Thermal magnetization of the spin-½ Heisenberg model in a field on the alternating chain at T = 6

The infinite alternating chain has sites A and B in each cell (x). With a bare letter meaning cell 0, the bonds of type 1 are the translates of A–B; those of type 2 are the translates of A–B(−1). Each site has Pauli matrices σ = (X, Y, Z), and H is the sum of σᵢ·σⱼ over bonds of type 1, −(1/2) σᵢ·σⱼ over bonds of type 2 and −4 Zᵢ over sites. Bound ⟨Z₁⟩, where spin 1 is on A, in any equilibrium state at temperature T = 6 that has all of H's symmetries.

Bounds are rounded outwards (lower ones down, upper ones up), unless marked "about". Gaps come from the printed numbers.

In equilibrium no local operator a can lower the free energy, which gives the energy–entropy balance ⟨a†[H,a]⟩/T ≥ ⟨a†a⟩ ln(⟨a†a⟩/⟨aa†⟩). The right side is convex, and so at least its tangent (1 + t)⟨a†a⟩ − c⟨aa†⟩ whenever c ≥ eᵗ.

Number the nearby sites 2 = B, 3 = B(−1), 4 = A(1). Then [H, X₁] = −2iZ₁Y₂ + 2iY₁Z₂ + iZ₁Y₃ − iY₁Z₃ − 8iY₁ and [H, Z₁] = −2iY₁X₂ + 2iX₁Y₂ + iY₁X₃ − iX₁Y₃, and so on. Symmetry, with complex conjugation, reduces the averages needed below to m₁ = ⟨Z₁⟩, m₂ = ⟨X₁X₂⟩, m₃ = ⟨Z₁Z₂⟩, m₄ = ⟨X₁X₃⟩, m₅ = ⟨Z₁Z₃⟩, m₆ = ⟨X₁X₂Z₃⟩, m₇ = ⟨X₂X₃⟩, m₈ = ⟨X₁Z₂X₃⟩, m₉ = ⟨Z₁Z₂Z₃⟩ and m₁₀ = ⟨Z₂Z₃⟩. Each inequality is scaled to whole numbers.

For a lower bound:
a = X₂ + iY₂ − X₁Z₂ − iY₁Z₂ has ⟨a†a⟩ = 4 − 4m₁ − 4m₂, ⟨aa†⟩ = 4 + 4m₁ + 4m₂ and ⟨a†[H,a]⟩ = −24 + 28m₁ + 16m₂ − 8m₃ + 8m₄ + 4m₅ + 4m₆ − 4m₇ − 4m₈, and with t = −1/4, c = 11/14 gives −81 + 227m₁ + 185m₂ − 28m₃ + 28m₄ + 14m₅ + 14m₆ − 14m₇ − 14m₈ ≥ 0.
a = X₂ + iY₂ + Z₁X₂ + iZ₁Y₂ has ⟨a†a⟩ = 4 − 4m₃, ⟨aa†⟩ = 4 + 8m₁ + 4m₃ and ⟨a†[H,a]⟩ = −24 − 4m₁ − 16m₂ + 24m₃ + 8m₄ + 4m₅ + 4m₉ − 4m₁₀, and with t = −1/2, c = 5/8 gives −21 + 26m₁ − 16m₂ + 51m₃ + 8m₄ + 4m₅ + 4m₉ − 4m₁₀ ≥ 0.
a = X₂ + iY₂ has ⟨a†a⟩ = 2 − 2m₁, ⟨aa†⟩ = 2 + 2m₁ and ⟨a†[H,a]⟩ = −16 + 18m₁ − 4m₂ − 4m₃ + 2m₄ + 2m₅, and with t = −1, c = 3/8 gives −23 + 45m₁ − 8m₂ − 8m₃ + 4m₄ + 4m₅ ≥ 0.
The positive operator (1 − X₁X₃)(1 − Y₁Y₃) gives 1 − 2m₄ − m₅ ≥ 0.
Added with weights 1, 3, 17, 60, these make −475 + 1070m₁ + m₂ − 11m₃ + 34m₅ + 14m₆ − 14m₇ − 14m₈ + 12m₉ − 12m₁₀ ≥ 0. As no m exceeds 1 in size, m₁ ≥ 363/1070, about 0.339.

For an upper bound:
a = X₂ − iY₂ has ⟨a†a⟩ = 2 + 2m₁, ⟨aa†⟩ = 2 − 2m₁ and ⟨a†[H,a]⟩ = 16 + 14m₁ − 4m₂ − 4m₃ + 2m₄ + 2m₅, and with t = 3/2, c = 9/2 gives 20 − 35m₁ − 2m₂ − 2m₃ + m₄ + m₅ ≥ 0.
The positive operator (1 + X₁X₂)(1 + Y₁Y₂) gives 1 + 2m₂ − m₃ ≥ 0.
The positive operator (1 − X₁X₃)(1 − Y₁Y₃) gives 1 − 2m₄ − m₅ ≥ 0.
The positive operator (1 − Z₂)(1 − Z₁) gives 1 − 2m₁ + m₃ ≥ 0.
Added with weights 2, 2, 1, 6, these make 49 − 82m₁ + m₅ ≥ 0. As no m exceeds 1 in size, m₁ ≤ 25/41, about 0.610.

Imposing this for every a on k connected sites, at 12 equally spaced t up to ±1.375, with stationarity and positive density matrices on k + 1 sites, is a semidefinite program. Gaps are relative to a 14-site cluster's uncertified 0.53.
k | shapes of k sites | unknown averages | m₁ ≥ | m₁ ≤ | gap | time
1 | 1 | 5 | 0.241 | 0.608 | 69% | 0.3 s
2 | 2 | 11 | 0.506 | 0.546 | 7.5% | 0.2 s
3 | 1 | 41 | 0.517 | 0.538 | 4.0% | 1 s

At k = 3, the range is [−1.000, 1.000] without the balance inequalities, [0.517, 0.902] with only the negative t, [0.376, 0.538] with only the positive t, and [0.507, 0.554] with four t up to ±1.125. Leaving out stationarity changes neither end by as much as 0.001. At other temperatures, with the t spaced to suit, it is [0.160, 0.163] at T = 24, [0.301, 0.309] at T = 12, [0.763, 0.798] at T = 3 and [0.943, 0.964] at T = 3/2.